Relaxation rate of a birth–death process with saturable gain

A count n = 0, 1, 2, … rises by one at rate b(n) = 3n + (n + 1)/(n + 2) (division + saturable gain) and falls by one at rate d(n) = 6n (decay). Bound the generator's gap Δ, with no cut-off on n.

Bounds are rounded outwards (lower ones down, upper ones up), and the constant B in Hardy's inequality is rounded up. Percentages come from the printed bounds.

For any observable f, the differences f(n+1) − f(n) decay under a tridiagonal matrix whose row n is −d(n), a(n) = b(n) + d(n+1), −b(n+1). Constants drop out, so its lowest level is Δ. A positive trial vector with successive ratios v(n) gives Chen's Barta-type bound Δ ≥ inf κ(n), κ = a(n) − d(n)/v(n−1) − b(n+1)v(n).
With v = 1, κ = (3n² + 15n + 17)/[(n + 2)(n + 3)], and runs 17/6, 35/12, 2.95, 89/30, 125/42, 167/56, …. Its least value is at n = 0, so Δ ≥ 17/6.

From π(n+1)/π(n) = b(n)/d(n+1), the equilibrium π runs 0.889, 0.074, 0.023, 0.0085, 0.0035, …, with median 0. Hardy's inequality gives Δ ≥ 1/(4B), where B is the largest product of a tail's probability and the resistance Σ1/(πb) between it and the median. From the unrounded π, the largest is 0.1113 × 2.251 for n ≥ 1. So Δ ≥ 1/(4 × 0.251) ≥ 0.996.

To force κ ≥ x, take p(n) = b(n+1)v(n) from the pivots p(n) = a(n) − x − b(n)d(n)/p(n−1):
n | b | d | a | p at x = 2.89, rounded down | at 2.9, up
0 | 0.5 | 0 | 6.5 | 3.61 | 3.6
1 | 11/3 | 6 | 47/3 | 6.682 | 6.656
2 | 6.75 | 12 | 24.75 | 9.737 | 9.681
3 | 9.8 | 18 | 33.8 | 12.79 | 12.68
4 | 77/6 | 24 | 257/6 | 15.86 | 15.65
5 | 111/7 | 30 | 363/7 | – | 18.57
6 | 18.875 | 36 | 60.875 | – | 21.39
7 | 197/9 | 42 | 629/9 | – | 24.01
8 | 24.9 | 48 | 78.9 | – | 26.23
9 | 307/11 | 54 | 967/11 | – | 27.56
10 | 371/12 | 60 | 1163/12 | – | 26.71
11 | 441/13 | 66 | 1377/13 | – | 19.2
12 | 517/14 | 72 | 1609/14 | – | −26.45
As p(4) ≥ b(5), continue with v = 1. Then κ(5 + j) − 2.89 ≥ (11j² + 165j + 516)/[100(j + 7)(j + 8)] ≥ 0, so Δ ≥ 2.89. The pivot −26.45 shows that a finite block has a level at or below 2.9, so Δ ≤ 2.9.

The same two tests, with x optimized:
pivots kept | tail v | Δ ≥ | Δ ≤ | width over the best upper bound | seconds
3 | 1 | 2.879 | 3.77 | 31% | 0.05
6 | 1 | 2.8927 | 3.07 | 6.1% | 0.06
9 | 1 | 2.89462 | 2.929 | 1.2% | 0.06
12 | 1 | 2.89488 | 2.9012 | 0.22% | 0.06
15 | 1 | 2.89492 | 2.8960 | 0.037% | 0.06
18 | 1 | 2.89492 | 2.89510 | 0.0062% | 0.07
21 | 1 | 2.89492 | 2.89496 | 0.0014% | 0.07

So 2.89492 ≤ Δ ≤ 2.89496, a width of 0.0014% of the upper bound. Hardy reaches 34% of that bound, and v = 1 reaches 98%. The test function n has ⟨b⟩/Var n ≈ 1.05/0.361, about 1.00 times that bound (uncertified).